Borromean windows of AAAAAA and its parts, in Yukawa wells

Particles move in the three-dimensional continuum at zero total momentum, with H = Σkᵢpᵢ² + gΣxᵢⱼ v(rᵢⱼ), p = −i∇ and v(r) = −exp(−r)/r. Here k = ħ²/2m is 1/2 for A, and x is 1 for AA. Like particles are bosons. For AAA, AAAA, AAAAA and AAAAAA, numbered as written, bound the critical g above which H has negative spectrum. Which can be bound while none of their parts is?

Bounds are rounded outwards (lower ones down, upper ones up), which can only narrow a proved window. The table's ratios come from the printed bounds, and are also rounded outwards.

Counting nodes at zero energy shows that p² + gv first binds at g₀ ∈ [1.6798, 1.6799]. So a pair binds at g₀(kᵢ + kⱼ)/x, which is in [1.679, 1.680] for AA.
If the kinetic energy T is at least Σaᵢⱼpᵢⱼ², with each pᵢⱼ conjugate to rᵢⱼ, then H ≥ 0 for g ≤ g₀ min(a/x). The naive shares (kᵢ + kⱼ)/(number of bodies − 1) drop each pair's overall motion, and Hall and Post's (kᵢ + kⱼ)(mᵢ + mⱼ)/Σm do not. Shares and their equations are exact rationals, used unrounded, and decimals of a/x are rounded down. In the other direction, a trial state has negative energy above g = ⟨T⟩/⟨−Σxv⟩.

AAA. For AA, the naive a/x = 1/2 gives 0.839, and Hall and Post's 2/3 gives 1.119. A Gaussian with ⟨r²⟩ ≈ 4.05 has ⟨T⟩ ≤ 1.112 and ⟨Σxv⟩ ≤ −0.6152, so its energy is negative from g = 1.808.

AAAA. For AA, the naive a/x = 1/3 gives 0.559, and Hall and Post's 1/2 gives 0.839. A Gaussian with ⟨r²⟩ ≈ 4.05 has ⟨T⟩ ≤ 1.668 and ⟨Σxv⟩ ≤ −1.230, so its energy is negative from g = 1.357.

AAAAA. For AA, the naive a/x = 1/4 gives 0.419, and Hall and Post's 2/5 gives 0.671. A Gaussian with ⟨r²⟩ ≈ 4.05 has ⟨T⟩ ≤ 2.224 and ⟨Σxv⟩ ≤ −2.050, so its energy is negative from g = 1.085.

AAAAAA. For AA, the naive a/x = 1/5 gives 0.335, and Hall and Post's 1/3 gives 0.559. A Gaussian with ⟨r²⟩ ≈ 4.05 has ⟨T⟩ ≤ 2.780 and ⟨Σxv⟩ ≤ −3.076, so its energy is negative from g = 0.904.

Sums of correlated Gaussians (their number and time in brackets) give upper bounds. The last column is the critical g relative to the g at which one of the cluster's pairs first binds, so it is at most 1.
cluster | critical g ≥ | ≤, small basis | ≤, large basis | ratio
AAA | 1.119 | 1.366 (8, 0.3 s) | 1.360 (32, 3.1 s) | [0.666, 0.811]
AAAA | 0.839 | 1.105 (6, 0.7 s) | 1.099 (28, 20 s) | [0.499, 0.655]
AAAAA | 0.671 | 0.919 (5, 5.8 s) | 0.915 (12, 38 s) | [0.399, 0.545]
AAAAAA | 0.559 | 0.785 (4, 45 s) | 0.782 (7, 126 s) | [0.332, 0.466]
AAA is bound with no bound part for 1.360 < g ≤ 1.679. AAAA is bound with no bound part for 1.099 < g ≤ 1.119. AAAAA has negative spectrum before any pair does, but AAAA is only excluded up to 0.839, so which of them binds first is undecided. AAAAAA has negative spectrum before any pair does, but AAAAA is only excluded up to 0.671, so which of them binds first is undecided.